Testing ten moments of five fermion modes

The c are fermion operators, and n = c†c. Does any state have these means?
  (a) ⟨n₁⟩ = 0.52, ⟨n₂⟩ = 0.7, ⟨n₃⟩ = 0.92, ⟨n₁n₂⟩ = 0.34, ⟨n₁n₃⟩ = 0.44, ⟨n₂n₃⟩ = 0.54, ⟨n₂c†₁c₃⟩ = 0.1, ⟨n₃c†₂c₄⟩ = 0.24, ⟨c†₁c†₂c₄c₃⟩ = −0.26, ⟨c†₁c†₂c₅c₃⟩ = −0.36
  (b) ⟨n₁⟩ = 0.82, ⟨n₂⟩ = 0.04, ⟨n₃⟩ = 0.16, ⟨n₁n₂⟩ = 0, ⟨n₁n₃⟩ = 0.04, ⟨n₂n₃⟩ = 0.04, ⟨n₂c†₁c₃⟩ = 0.1, ⟨n₃c†₂c₄⟩ = −0.06, ⟨c†₁c†₂c₄c₃⟩ = 0, ⟨c†₁c†₂c₅c₃⟩ = 0.1
  (c) ⟨n₁⟩ = 0.76, ⟨n₂⟩ = 0.76, ⟨n₃⟩ = 0.6, ⟨n₁n₂⟩ = 0.56, ⟨n₁n₃⟩ = 0.52, ⟨n₂n₃⟩ = 0.4, ⟨n₂c†₁c₃⟩ = 0.08, ⟨n₃c†₂c₄⟩ = 0.2, ⟨c†₁c†₂c₄c₃⟩ = −0.08, ⟨c†₁c†₂c₅c₃⟩ = −0.04
  (d) ⟨n₁⟩ = 0.86, ⟨n₂⟩ = 0.24, ⟨n₃⟩ = 0.48, ⟨n₁n₂⟩ = 0.2, ⟨n₁n₃⟩ = 0.4, ⟨n₂n₃⟩ = 0.08, ⟨n₂c†₁c₃⟩ = 0, ⟨n₃c†₂c₄⟩ = 0.2, ⟨c†₁c†₂c₄c₃⟩ = 0.2, ⟨c†₁c†₂c₅c₃⟩ = −0.3

(a) For A = x₁·n₁c₅ + x₂·n₂c₄ + x₃·c†₃c₂c₁ + x₄·n₃c₂ with real x, every state has ⟨A†A + AA†⟩ = xᵀMx ≥ 0 (the T2 condition). Here Mᵢⱼ is the real part of ⟨Oᵢ†Oⱼ + OⱼOᵢ†⟩, for the operators O in A. The given means are real, so the adjoint of each operator has the same mean:
  M₁₁ = ⟨n₁⟩; M₁₂ = 0; M₁₃ = ⟨c†₁c†₂c₅c₃⟩; M₁₄ = 0
  M₂₂ = ⟨n₂⟩; M₂₃ = ⟨c†₁c†₂c₄c₃⟩; M₂₄ = −⟨n₃c†₂c₄⟩
  M₃₃ = ⟨n₃⟩ + ⟨n₁n₂⟩ − ⟨n₁n₃⟩ − ⟨n₂n₃⟩; M₃₄ = −⟨n₂c†₁c₃⟩
  M₄₄ = ⟨n₃⟩
With the given numbers, M = [[0.52, 0, −0.36, 0], [0, 0.7, −0.26, −0.24], [−0.36, −0.26, 0.28, −0.1], [0, −0.24, −0.1, 0.92]]. No principal 2 × 2 minor is negative. Completing squares,
  50xᵀMx = (2/13)(13x₁ − 9x₃)² + (1/260)(−169x₂ + 20x₃ − 65x₄)² + (7/68)(−31x₂ + 17x₄)² − (14771/85)x₂².

The squared forms are independent, so a negative coefficient makes xᵀMx negative for some x, and no state has these means. For example, A = n₁c₅ + n₂c₄ + 2c†₃c₂c₁ demands ⟨n₁⟩ + ⟨n₂⟩ + 4⟨n₃⟩ + 4⟨n₁n₂⟩ − 4⟨n₁n₃⟩ − 4⟨n₂n₃⟩ + 4⟨c†₁c†₂c₄c₃⟩ + 4⟨c†₁c†₂c₅c₃⟩ ≥ 0, but 0.52 + 0.7 + 4·0.92 + 4·0.34 − 4·0.44 − 4·0.54 + 4·(−0.26) + 4·(−0.36) = −0.14.

(b) With the given numbers, M = [[0.82, 0, 0.1, 0], [0, 0.04, 0, 0.06], [0.1, 0, 0.08, −0.1], [0, 0.06, −0.1, 0.16]]. Completing squares,
  50xᵀMx = (1/2)(2x₂ + 3x₄)² + (1/14)(−10x₃ + 7x₄)² + (1/41)(41x₁ + 5x₃)² − (1077/287)x₃².

No state has these means: A = n₂c₄ − n₃c₂ − c†₃c₂c₁ demands ⟨n₂⟩ + 2⟨n₃⟩ + ⟨n₁n₂⟩ − ⟨n₁n₃⟩ − ⟨n₂n₃⟩ − 2⟨n₂c†₁c₃⟩ + 2⟨n₃c†₂c₄⟩ − 2⟨c†₁c†₂c₄c₃⟩ ≥ 0, but 0.04 + 2·0.16 − 0.04 − 0.04 − 2·0.1 + 2·(−0.06) = −0.04.

(c) With the given numbers, M = [[0.76, 0, −0.04, 0], [0, 0.76, −0.08, −0.2], [−0.04, −0.08, 0.24, −0.08], [0, −0.2, −0.08, 0.6]]. Completing squares,
  25xᵀMx = (1/19)(19x₁ − x₃)² + (1/15)(−5x₂ − 2x₃ + 15x₄)² + (4/39)(13x₂ − 2x₃)² + (6509/1235)x₃².

No square has a negative coefficient, which proves nothing by itself. But the means are those of 3|11100⟩ + |11010⟩ − 2|11001⟩ − 2|10110⟩ − |10011⟩ + |01101⟩ − 2|01011⟩ + |00111⟩ (created in the order of the modes), of squared norm 25.

(d) With the given numbers, M = [[0.86, 0, −0.3, 0], [0, 0.24, 0.2, −0.2], [−0.3, 0.2, 0.2, 0], [0, −0.2, 0, 0.48]]. Completing squares,
  50xᵀMx = (1/6)(−5x₂ + 12x₄)² + (1/43)(43x₁ − 15x₃)² + (5/1763)(86x₂ + 41x₃)² − (3233/246)x₂².

No state has these means: A = n₁c₅ − 2n₂c₄ − n₃c₂ + 2c†₃c₂c₁ demands ⟨n₁⟩ + 4⟨n₂⟩ + 5⟨n₃⟩ + 4⟨n₁n₂⟩ − 4⟨n₁n₃⟩ − 4⟨n₂n₃⟩ + 4⟨n₂c†₁c₃⟩ − 4⟨n₃c†₂c₄⟩ − 8⟨c†₁c†₂c₄c₃⟩ + 4⟨c†₁c†₂c₅c₃⟩ ≥ 0, but 0.86 + 4·0.24 + 5·0.48 + 4·0.2 − 4·0.4 − 4·0.08 − 4·0.2 − 8·0.2 + 4·(−0.3) = −0.5.